Supersymmetric fermions on a graph of seven sites and nine bonds

Spinless fermions may not occupy both ends of a bond, and the bonds are 1–2, 1–3, 2–3, 3–4, 3–5, 4–6, 5–6, 5–7, 6–7. Pᵢ projects on the states with all neighbours of i empty, and H = Σᵢ λᵢ²Pᵢ + Σ λᵢλⱼ(Pᵢc†ᵢcⱼPⱼ + h.c.), the second sum over bonds. Find the lowest eigenvalue E₀, and the particle numbers N at which it occurs, for
  (a) λ = (2, 2, 2, 2, 2, 2, 3)
  (b) λ = (2, 2, 3, 2, 2, 2, 2)
  (c) λ = (3, 1, 1, 1, 1, 3, 3)
  (d) λ = (3, 2, 1, 3, 3, 2, 2)

(a) Q = Σ λᵢcᵢPᵢ has Q² = 0 and QQ† + Q†Q = H. So H ≥ 0, and Q pairs every state of positive energy with one of the other parity. Counting configurations by N gives Witten's index 1 − 7 + 12 − 4 = 2, so E₀ = 0. With kets listing the occupied sites, created in ascending order, Q|i⟩ = λᵢ|∅⟩ and
  Q|14⟩ = −2|1⟩ + 2|4⟩; Q|15⟩ = −2|1⟩ + 2|5⟩; Q|16⟩ = −2|1⟩ + 2|6⟩; Q|17⟩ = −3|1⟩ + 2|7⟩; Q|24⟩ = −2|2⟩ + 2|4⟩; Q|25⟩ = −2|2⟩ + 2|5⟩; Q|26⟩ = −2|2⟩ + 2|6⟩; Q|27⟩ = −3|2⟩ + 2|7⟩; Q|36⟩ = −2|3⟩ + 2|6⟩; Q|37⟩ = −3|3⟩ + 2|7⟩; Q|45⟩ = −2|4⟩ + 2|5⟩; Q|47⟩ = −3|4⟩ + 2|7⟩
  Q|145⟩ = 2|14⟩ − 2|15⟩ + 2|45⟩; Q|147⟩ = 3|14⟩ − 2|17⟩ + 2|47⟩; Q|245⟩ = 2|24⟩ − 2|25⟩ + 2|45⟩; Q|247⟩ = 3|24⟩ − 2|27⟩ + 2|47⟩
On N = 1 to 3, Q has the ranks 1, 6, 4, whatever the λ, as rescaling each ket by the product of its λᵢ shows. A sector has as many zero-energy states as configurations, minus the ranks of Q into it and out of it. At N = 2 the number of zero-energy states is 12 − 6 − 4 = 2, such as −4|14⟩ − 4|15⟩ + 17|16⟩ − 6|17⟩ + 4|24⟩ + 4|25⟩ − 17|26⟩ + 6|27⟩. On that state Q gives the coefficients 8 + 8 − 34 + 18 on |1⟩, −8 − 8 + 34 − 18 on |2⟩, −8 + 8 on |4⟩, −8 + 8 on |5⟩, 34 − 34 on |6⟩, −12 + 12 on |7⟩, and Q† gives −8 + 8 on |145⟩, −12 + 12 on |147⟩, 8 − 8 on |245⟩, 12 − 12 on |247⟩. All these sums vanish. So E₀ = 0, and it occurs only at N = 2.

(b) Now
  Q|14⟩ = −2|1⟩ + 2|4⟩; Q|15⟩ = −2|1⟩ + 2|5⟩; Q|16⟩ = −2|1⟩ + 2|6⟩; Q|17⟩ = −2|1⟩ + 2|7⟩; Q|24⟩ = −2|2⟩ + 2|4⟩; Q|25⟩ = −2|2⟩ + 2|5⟩; Q|26⟩ = −2|2⟩ + 2|6⟩; Q|27⟩ = −2|2⟩ + 2|7⟩; Q|36⟩ = −2|3⟩ + 3|6⟩; Q|37⟩ = −2|3⟩ + 3|7⟩; Q|45⟩ = −2|4⟩ + 2|5⟩; Q|47⟩ = −2|4⟩ + 2|7⟩
  Q|145⟩ = 2|14⟩ − 2|15⟩ + 2|45⟩; Q|147⟩ = 2|14⟩ − 2|17⟩ + 2|47⟩; Q|245⟩ = 2|24⟩ − 2|25⟩ + 2|45⟩; Q|247⟩ = 2|24⟩ − 2|27⟩ + 2|47⟩
On N = 1 to 3, Q has the ranks 1, 6, 4. At N = 2 the number of zero-energy states is 12 − 6 − 4 = 2, such as −|14⟩ − |15⟩ + 3|16⟩ − |17⟩ + |24⟩ + |25⟩ − 3|26⟩ + |27⟩. On that state Q gives the coefficients 2 + 2 − 6 + 2 on |1⟩, −2 − 2 + 6 − 2 on |2⟩, −2 + 2 on |4⟩, −2 + 2 on |5⟩, 6 − 6 on |6⟩, −2 + 2 on |7⟩, and Q† gives −2 + 2 on |145⟩, −2 + 2 on |147⟩, 2 − 2 on |245⟩, 2 − 2 on |247⟩. All these sums vanish. So E₀ = 0, and it occurs only at N = 2.

(c) Now
  Q|14⟩ = −|1⟩ + 3|4⟩; Q|15⟩ = −|1⟩ + 3|5⟩; Q|16⟩ = −3|1⟩ + 3|6⟩; Q|17⟩ = −3|1⟩ + 3|7⟩; Q|24⟩ = −|2⟩ + |4⟩; Q|25⟩ = −|2⟩ + |5⟩; Q|26⟩ = −3|2⟩ + |6⟩; Q|27⟩ = −3|2⟩ + |7⟩; Q|36⟩ = −3|3⟩ + |6⟩; Q|37⟩ = −3|3⟩ + |7⟩; Q|45⟩ = −|4⟩ + |5⟩; Q|47⟩ = −3|4⟩ + |7⟩
  Q|145⟩ = |14⟩ − |15⟩ + 3|45⟩; Q|147⟩ = 3|14⟩ − |17⟩ + 3|47⟩; Q|245⟩ = |24⟩ − |25⟩ + |45⟩; Q|247⟩ = 3|24⟩ − |27⟩ + |47⟩
On N = 1 to 3, Q has the ranks 1, 6, 4. At N = 2 the number of zero-energy states is 12 − 6 − 4 = 2, such as −3|14⟩ − 3|15⟩ + 11|16⟩ − 9|17⟩ + 9|24⟩ + 9|25⟩ − 33|26⟩ + 27|27⟩. On that state Q gives the coefficients 3 + 3 − 33 + 27 on |1⟩, −9 − 9 + 99 − 81 on |2⟩, −9 + 9 on |4⟩, −9 + 9 on |5⟩, 33 − 33 on |6⟩, −27 + 27 on |7⟩, and Q† gives −3 + 3 on |145⟩, −9 + 9 on |147⟩, 9 − 9 on |245⟩, 27 − 27 on |247⟩. All these sums vanish. So E₀ = 0, and it occurs only at N = 2.

(d) Now
  Q|14⟩ = −3|1⟩ + 3|4⟩; Q|15⟩ = −3|1⟩ + 3|5⟩; Q|16⟩ = −2|1⟩ + 3|6⟩; Q|17⟩ = −2|1⟩ + 3|7⟩; Q|24⟩ = −3|2⟩ + 2|4⟩; Q|25⟩ = −3|2⟩ + 2|5⟩; Q|26⟩ = −2|2⟩ + 2|6⟩; Q|27⟩ = −2|2⟩ + 2|7⟩; Q|36⟩ = −2|3⟩ + |6⟩; Q|37⟩ = −2|3⟩ + |7⟩; Q|45⟩ = −3|4⟩ + 3|5⟩; Q|47⟩ = −2|4⟩ + 3|7⟩
  Q|145⟩ = 3|14⟩ − 3|15⟩ + 3|45⟩; Q|147⟩ = 2|14⟩ − 3|17⟩ + 3|47⟩; Q|245⟩ = 3|24⟩ − 3|25⟩ + 2|45⟩; Q|247⟩ = 2|24⟩ − 3|27⟩ + 2|47⟩
On N = 1 to 3, Q has the ranks 1, 6, 4. At N = 2 the number of zero-energy states is 12 − 6 − 4 = 2, such as −6|14⟩ − 6|15⟩ + 22|16⟩ − 4|17⟩ + 9|24⟩ + 9|25⟩ − 33|26⟩ + 6|27⟩. On that state Q gives the coefficients 18 + 18 − 44 + 8 on |1⟩, −27 − 27 + 66 − 12 on |2⟩, −18 + 18 on |4⟩, −18 + 18 on |5⟩, 66 − 66 on |6⟩, −12 + 12 on |7⟩, and Q† gives −18 + 18 on |145⟩, −12 + 12 on |147⟩, 27 − 27 on |245⟩, 18 − 18 on |247⟩. All these sums vanish. So E₀ = 0, and it occurs only at N = 2.